Ground-state bootstrap of coupled anharmonic modes

On the whole of ℝ³, with ħ = 1, H = ½(p_x² + p_y² + p_z²) + V and
  V = 0.25x⁴ + y² + 0.1y⁴ − z² + z⁴ + 0.5x²y² − 2xz + 0.25y²z.
Bound the ground energy E₀ on both sides.

Bounds, including derived ones, are rounded outwards (lower ones down, upper ones up). Widths and growth factors come from the printed numbers.

The ground state is invariant under y → −y. The partial derivatives of V are
  V_x = x³ + xy² − 2z
  V_y = x²y + 0.4y³ + 0.5yz + 2y
  V_z = 4z³ + 0.25y² − 2x − 2z
Stationarity, ⟨[H, O]⟩ = 0, gives
  O = xp_x: ⟨p_x²⟩ = ⟨x⁴⟩ + ⟨x²y²⟩ − 2⟨xz⟩
  O = yp_y: ⟨p_y²⟩ = ⟨x²y²⟩ + 0.4⟨y⁴⟩ + 0.5⟨y²z⟩ + 2⟨y²⟩
  O = zp_z: ⟨p_z²⟩ = 4⟨z⁴⟩ + 0.25⟨y²z⟩ − 2⟨xz⟩ − 2⟨z²⟩
  O = p_x: ⟨x³⟩ + ⟨xy²⟩ − 2⟨z⟩ = 0
  O = p_z: 4⟨z³⟩ + 0.25⟨y²⟩ − 2⟨x⟩ − 2⟨z⟩ = 0
So E₀ = ⟨ε⟩, with ε = 0.75x⁴ + 1.5x²y² + 0.3y⁴ + 3z⁴ + 0.625y²z − 4xz + 2y² − 2z².

Every state has ⟨O†O⟩ ≥ 0, and the ground state also has ⟨O†[H, O]⟩ ≥ 0, as O cannot lower its energy. For O = ∂_x + W, with a polynomial W, these are ⟨P⟩ ≥ 0 and ⟨N⟩ ≥ 0, where
  P = xV_x + W² − W_x, N = ½V_xx − 2WV_x + 0.5|∇W|², and likewise in the other variables.

From below:
  O = ∂_x + 0.1 + 0.9x − 0.9z + 0.1x² − 0.2z²: P₁ = 1.01x⁴ + x²y² − 0.04x²z² + 0.04z⁴ + 0.18x³ − 0.18x²z − 0.36xz² + 0.36z³ + 0.83x² − 3.62xz + 0.77z² − 0.02x − 0.18z − 0.89
  O = ∂_y + 1.7y + 0.1yz: P₂ = x²y² + 0.4y⁴ + 0.01y²z² + 0.84y²z + 4.89y² − 0.1z − 1.7
  O = ∂_z − 0.9x + 1.3z + 0.1x² + 0.1y² − 0.2z²: P₃ = 0.01x⁴ + 0.02x²y² − 0.04x²z² + 0.01y⁴ − 0.04y²z² + 4.04z⁴ − 0.18x³ + 0.26x²z − 0.18xy² + 0.36xz² + 0.51y²z − 0.52z³ + 0.81x² − 4.34xz − 0.31z² + 0.4z − 1.3
  ε − 0.5P₁ − 0.5P₂ − 0.5P₃ = 0.24x⁴ + 0.49x²y² + 0.04x²z² + 0.095y⁴ + 0.015y²z² + 0.96z⁴ − 0.04x²z + 0.09xy² − 0.05y²z + 0.08z³ − 0.82x² − 0.02xz − 0.445y² − 2.23z² + 0.01x − 0.06z + 1.945
This equals −0.07 + Σ vᵀGv, where the positive pivots of G's Gaussian elimination show that it is a sum of squares:
  v = (z², y², x², z, x, 1), G = [0.96, 0.0075, 0.02, 0.04, 0, −1.13; 0.0075, 0.095, 0.142, −0.025, 0.0053, −0.23235; 0.02, 0.142, 0.24, −0.02, 0, −0.413; 0.04, −0.025, −0.02, 0.03, −0.01, −0.03; 0, 0.0053, 0, −0.01, 0.006, 0.005; −1.13, −0.23235, −0.413, −0.03, 0.005, 2.015], pivots ≈ 0.96, 0.095, 0.028, 0.011, 0.0022, 0.040
  v = (xy, y), G = [0.206, 0.0397; 0.0397, 0.0197], pivots ≈ 0.21, 0.012
Hence E₀ ≥ −0.07.

From above:
  O = ∂_x + 1.82x − 0.348z: N₄ = −3.64x⁴ + 0.696x³z − 3.64x²y² + 0.696xy²z + 1.5x² + 7.28xz + 0.5y² − 1.392z² + 1.716752
  O = ∂_y + 1.92y: N₅ = −3.84x²y² − 1.536y⁴ − 1.92y²z + 0.5x² − 7.08y² + 0.25z + 2.8432
  O = ∂_z − 0.348x + 2.14z: N₆ = 2.784xz³ − 17.12z⁴ + 0.174xy² − 1.07y²z − 1.392x² + 7.168xz + 14.56z² + 1.350352
  −ε − 0.26N₄ − 0.26N₅ − 0.22N₆ + 0.02V_x + 0.01V_z = 0.1964x⁴ − 0.18096x³z + 0.4448x²y² − 0.18096xy²z − 0.61248xz³ + 0.09936y⁴ + 0.7664z⁴ + 0.02x³ − 0.01828xy² + 0.1096y²z + 0.04z³ − 0.21376x² + 0.53024xz − 0.2867y² − 0.84128z² − 0.02x − 0.125z − 1.48266496
This equals −2.07 + Σ vᵀGv:
  v = (z², y², xz, x², z, x, 1), G = [0.7664, −0.01215, −0.30624, −0.127, 0.02, 0.0018, −0.454; −0.01215, 0.09936, −0.02798, 0.0804, 0.0548, −0.00914, −0.14335; −0.30624, −0.02798, 0.254, −0.09048, −0.0018, −0.0118, 0.297; −0.127, 0.0804, −0.09048, 0.1964, 0.0118, 0.01, −0.118; 0.02, 0.0548, −0.0018, 0.0118, 0.06672, −0.03188, −0.0625; 0.0018, −0.00914, −0.0118, 0.01, −0.03188, 0.02224, −0.01; −0.454, −0.14335, 0.297, −0.118, −0.0625, −0.01, 0.58733504], pivots ≈ 0.77, 0.099, 0.12, 0.0034, 0.023, 9.2×10⁻⁴, 0.014
  v = (yz, xy), G = [0.0243, −0.0625; −0.0625, 0.284], pivots ≈ 0.024, 0.12
Hence E₀ ≤ 2.07.

Give weight 1 to x, y and z and weight 2 to each momentum. Both conditions, for all O up to a total weight, and stationarity, for products of two such O, form a semidefinite program in the moments. Its least and greatest ⟨H⟩ bound E₀, and its duals are checked exactly. The width between the bounds is relative to the zero-point energy, E₀ − min V ≈ 3.12.

constraints | free moments | lower | upper | width | seconds
⟨V⟩ with position moments only | 21 | −1.9040 | none | — | 0.02
weight 2, without ⟨O†[H, O]⟩ ≥ 0 | 18 | 0.02 | none | — | 0.03
weight 2 (13 operators) | 28 | 0.02 | 1.73 | 0.55 | 0.05
weight 3 (32 operators) | 78 | 1.166 | 1.46 | 0.094 | 0.4
weight 4 (71 operators) | 149 | 1.2108 | 1.274 | 0.020 | 4
weight 5 (140 operators) | 297 | 1.211990 | 1.21232 | 1.1×10⁻⁴ | 71

Trial states give E₀ ≤ 1.41 (Hartree product) and E₀ ≤ 1.212004 (24 oscillator states a variable). The bootstrap's upper bound passes the first at weight 4.

With constraints left out at weight 3, each bound's distance from the opposite end of the best interval, [1.211990, 1.212004], grows by the factor in brackets:

restriction | lower | upper
momenta appear in no product | 1.143 (×1.5) | 1.65 (×1.8)
⟨O†O⟩ only without momenta | −0.58 (×39) | 1.66 (×1.8)
⟨O†O⟩ only to weight 2 | 0.04 (×25) | 1.72 (×2.0)
no O of weight 3 acts on y | 1.04 (×3.7) | 1.53 (×1.3)
no O of weight 3 acts on z | 0.50 (×15) | 1.468 (×1.0)

The same constraints bound other means. The further columns are uncertified.

mean of | certified at weight 3 | a loose optimum at weight 2, without ⟨O†[H, O]⟩ ≥ 0 | Hartree product state
x | [−0.8, 0.7] | −0.0028 | −0.77
z | [−0.7, 0.6] | −0.0068 | −0.68
x² | [0.56, 1.07] | 1.52 | 0.90
y² | [0.266, 0.302] | 0.29 | 0.29
z² | [0.42, 0.81] | 1.12 | 0.69
x²y² | [0.14, 0.29] | 0 within 10⁻⁴ | 0.26
y²z² | [0.12, 0.24] | 0.32 | 0.20
xz | [0.24, 0.73] | 1.05 | 0.52
x⁴ | [0.9, 2.1] | 2.58 | 1.61

The covariance of x² and y² is in [−0.19, 0.15], which leaves its sign open. The variance of y is at least 0.266, so the dipole sum rule makes its polarizability at least 4 × 0.266² ≥ 0.283. The harmonic approximation min V + ½Σω, with min V ≈ −1.904 and ω ≈ 1.77, 2.09, 3.45, gives 1.751, which is provably too high.